Three-spin clusters in a Heisenberg magnet on a graph of nine sites and nine bonds

Site i has spin sᵢ and spin vector Sᵢ (ħ = 1). Enclose the lowest eigenvalue E₀ of
  (a) H = S₁·S₂ + S₁·S₃ + S₂·S₄ + S₃·S₅ + S₄·S₆ + S₅·S₆ + S₆·S₇ + S₇·S₈ + S₇·S₉, with all spins 1/2
  (b) H = 4S₁·S₂ + 4S₁·S₃ + 3S₂·S₄ + 3S₃·S₅ + 3S₄·S₆ + 3S₅·S₆ + 2S₆·S₇ + 3S₇·S₈ + 3S₇·S₉, with all spins 1/2

(a) Giving each term its own lowest eigenvalue, E₀ ≥ −27/4. On the doublets of three spins ½, the swaps 2Sᵢ·Sⱼ + ½ act as reflections in mirrors 60° apart. So a cluster with couplings u, v, w has the levels −(u + v + w)/4 ± R/2, with R² = u² + v² + w² − uv − uw − vw, and a quartet at (u + v + w)/4. Split H into these parts:
  S₁·S₂ + S₂·S₄ has R² = 1 + 1 − 1 = 1, minimum −1
  S₁·S₃ + S₃·S₅ has R² = 1, minimum −1
  (1/2)S₄·S₆ + (1/2)S₅·S₆ has R² = 1/4 + 1/4 − 1/4 = 1/4, minimum −1/2
  (1/2)S₄·S₆ + (1/2)S₆·S₇ has R² = 1/4, minimum −1/2
  (1/2)S₅·S₆ + (1/2)S₆·S₇ has R² = 1/4, minimum −1/2
  S₇·S₈ + S₇·S₉ has R² = 1, minimum −1
The shared terms add up: 1/2 + 1/2 = 1 for S₄·S₆, S₅·S₆, S₆·S₇. So E₀ ≥ −9/2 = −4.5.

For an upper bound, take a + b + c + d, where a = (1,2)(3,5)(4,6)(7,8), b = (1,3)(2,4)(5,6)(7,8), c = (1,2)(3,5)(4,6)(7,9), d = (1,3)(2,4)(5,6)(7,9) are products of singlets (↑↓ − ↓↑)/√2, with the free spin up. Between two of them, Sᵢ·Sⱼ is −3/4 or 3/4 times the overlap if their bonds link i to j in an odd or even number of steps, and otherwise 0. So
  ⟨a|H|a⟩ = (3/4)(−1 − 1 − 1 − 1) = −3
  ⟨a|b⟩ = 1/4, ⟨a|H|b⟩ = (3/16)(−1 − 1 − 1 − 1 − 1 − 1 − 1) = −21/16
  ⟨a|c⟩ = 1/2, ⟨a|H|c⟩ = (3/8)(−1 − 1 − 1 − 1 − 1) = −15/8
  ⟨a|d⟩ = 1/8, ⟨a|H|d⟩ = (3/32)(−1 − 1 − 1 − 1 − 1 − 1 − 1 − 1) = −3/4
  ⟨b|H|b⟩ = (3/4)(−1 − 1 − 1 − 1) = −3
  ⟨b|c⟩ = 1/8, ⟨b|H|c⟩ = (3/32)(−1 − 1 − 1 − 1 − 1 − 1 − 1 − 1) = −3/4
  ⟨b|d⟩ = 1/2, ⟨b|H|d⟩ = (3/8)(−1 − 1 − 1 − 1 − 1) = −15/8
  ⟨c|H|c⟩ = (3/4)(−1 − 1 − 1 − 1) = −3
  ⟨c|d⟩ = 1/4, ⟨c|H|d⟩ = (3/16)(−1 − 1 − 1 − 1 − 1 − 1 − 1) = −21/16
  ⟨d|H|d⟩ = (3/4)(−1 − 1 − 1 − 1) = −3
and ⟨H⟩ = [−3 + 2·(−21/16) + 2·(−15/8) + 2·(−3/4) − 3 + 2·(−3/4) + 2·(−15/8) − 3 + 2·(−21/16) − 3]/[1 + 2·(1/4) + 2·(1/2) + 2·(1/8) + 1 + 2·(1/8) + 2·(1/2) + 1 + 2·(1/4) + 1] = −37/10 = −3.7.

Hence −4.5 ≤ E₀ ≤ −3.7, a gap of 22% of the trial energy's depth below the spectrum's mean (at 0). Numerically (uncertified) E₀ ≈ −3.9026, so the lower bound has 75% of the slack.

(b) Term by term, E₀ ≥ −21. Split H into these parts:
  S₁·S₂ + S₁·S₃ has R² = 1, minimum −1
  3S₁·S₂ + 3S₂·S₄ has R² = 9 + 9 − 9 = 9, minimum −3
  3S₁·S₃ + 3S₃·S₅ has R² = 9, minimum −3
  2S₄·S₆ + 2S₅·S₆ has R² = 4 + 4 − 4 = 4, minimum −2
  S₄·S₆ + S₆·S₇ has R² = 1, minimum −1
  S₅·S₆ + S₆·S₇ has R² = 1, minimum −1
  3S₇·S₈ + 3S₇·S₉ has R² = 9, minimum −3
Here 1 + 3 = 4 for S₁·S₂, S₁·S₃; 2 + 1 = 3 for S₄·S₆, S₅·S₆; 1 + 1 = 2 for S₆·S₇. So E₀ ≥ −14.

For an upper bound, take a + b + c + d, where a = (1,2)(3,5)(4,6)(7,8), b = (1,3)(2,4)(5,6)(7,8), c = (1,2)(3,5)(4,6)(7,9), d = (1,3)(2,4)(5,6)(7,9). So
  ⟨a|H|a⟩ = (3/4)(−4 − 3 − 3 − 3) = −39/4
  ⟨a|b⟩ = 1/4, ⟨a|H|b⟩ = (3/16)(−4 − 4 − 3 − 3 − 3 − 3 − 3) = −69/16
  ⟨a|c⟩ = 1/2, ⟨a|H|c⟩ = (3/8)(−4 − 3 − 3 − 3 − 3) = −6
  ⟨a|d⟩ = 1/8, ⟨a|H|d⟩ = (3/32)(−4 − 4 − 3 − 3 − 3 − 3 − 3 − 3) = −39/16
  ⟨b|H|b⟩ = (3/4)(−4 − 3 − 3 − 3) = −39/4
  ⟨b|c⟩ = 1/8, ⟨b|H|c⟩ = (3/32)(−4 − 4 − 3 − 3 − 3 − 3 − 3 − 3) = −39/16
  ⟨b|d⟩ = 1/2, ⟨b|H|d⟩ = (3/8)(−4 − 3 − 3 − 3 − 3) = −6
  ⟨c|H|c⟩ = (3/4)(−4 − 3 − 3 − 3) = −39/4
  ⟨c|d⟩ = 1/4, ⟨c|H|d⟩ = (3/16)(−4 − 4 − 3 − 3 − 3 − 3 − 3) = −69/16
  ⟨d|H|d⟩ = (3/4)(−4 − 3 − 3 − 3) = −39/4
and ⟨H⟩ = [−39/4 + 2·(−69/16) + 2·(−6) + 2·(−39/16) − 39/4 + 2·(−39/16) + 2·(−6) − 39/4 + 2·(−69/16) − 39/4]/[1 + 2·(1/4) + 2·(1/2) + 2·(1/8) + 1 + 2·(1/8) + 2·(1/2) + 1 + 2·(1/4) + 1] = −12.

Hence −14 ≤ E₀ ≤ −12, a gap of 17% of the trial energy's depth below the spectrum's mean (at 0). Numerically E₀ ≈ −12.4758, so the lower bound has 76% of the slack.